Is there a gap in a qutrit chain with the moves 01 ↔ 10 and 02 ↔ 20?

Each site of an infinite chain has the states |0⟩, |1⟩, |2⟩, and H = Σhᵢ, where hᵢ acts on 2 consecutive sites as P₁ + P₂ + P₃, with orthogonal projectors on
P₁: |01⟩ − |10⟩
P₂: 2|02⟩ − 3|20⟩
P₃: the span of |12⟩, |21⟩, |22⟩
Bound Δ, the infimum of the positive spectrum over all finite defects and domain walls between zero-energy states.

Lower bounds on the levels εₘ are rounded down.

The moves conserve the counts N(1) and N(2). Up to period 3, the repeating patterns on which no term acts are 0 and 1.

On 3 sites, h₁+h₂ splits the strings on which it acts into connected classes:
001 010 100 (and 1 more with this spectrum): [[1,−1,0], [−1,2,−1], [0,−1,1]]/2, eigenvalues 0, 1/2, 3/2
002 020 200: [[4,−6,0], [−6,13,−6], [0,−6,9]]/13, eigenvalues 0, 7/13, 19/13
012 102 120: [[39,−13,0], [−13,21,−12], [0,−12,44]]/26, characteristic polynomial (x − 2)(26x² − 52x + 17), eigenvalues (26 − 3√26)/26, (26 + 3√26)/26, 2
021 201 210: [[34,−12,0], [−12,31,−13], [0,−13,39]]/26, characteristic polynomial (x − 2)(13x² − 26x + 11), eigenvalues (13 − √26)/13, (13 + √26)/13, 2
022 202 220: [[17,−6,0], [−6,13,−6], [0,−6,22]]/13, eigenvalues 7/13, 19/13, 2
112 (and 1 more with this spectrum): 1
121 (and 4 more with this spectrum): 2

Lower bounds. Let εₘ be the least nonzero level of m consecutive terms with open ends. Terms more than 1 apart commute, so their products are ≥ 0, and ‖h‖ ≤ 1. Squaring the block and adding its translates, as Knabe did, then gives Δ ≥ (mεₘ − 1)/(m − 1), which no length below makes positive. A semidefinite program also looks for a γ for which H² − γH splits into positive m-term pieces and positive distant products, so Δ ≥ γ.
m | largest matrix | εₘ ≥ | in the class of | unknowns in the program | γ | seconds
2 | 3 | 0.4116 | 012 | 5 | fails (≈ −0.031) | 0.03
3 | 6 | 0.2094 | 0012 | 34 | fails (≈ −0.0074) | 0.06
4 | 10 | 0.1216 | 00012 | 181 | none | 0.1
5 | 20 | 0.0772 | 000012 | – | not run | 0.1
6 | 35 | 0.0524 | 0000012 | – | not run | 0.3
7 | 70 | 0.0374 | 00000012 | – | not run | 0.5

Upper bounds. H maps a finite defect in such patterns only to other shapes and positions of it, and any positive level among these is at least Δ (z is the Bloch phase per step, tried at ±1). A search of hundreds of defects for low levels gave these examples:
- …000 2 000… only hops, in steps of 1. On it 13H = 13 − 6z − 6z⁻¹. At z = 1 this is 1/13.
- …000 1 000… only hops, in steps of 1. On it 2H = 2 − z − z⁻¹. Its rank is 0 at z = 1 but 1 at z = −1. So a band rises continuously from zero, as about 0.50 times the squared change in wave number.

Hence Δ = 0, and no block of any length could give a positive bound.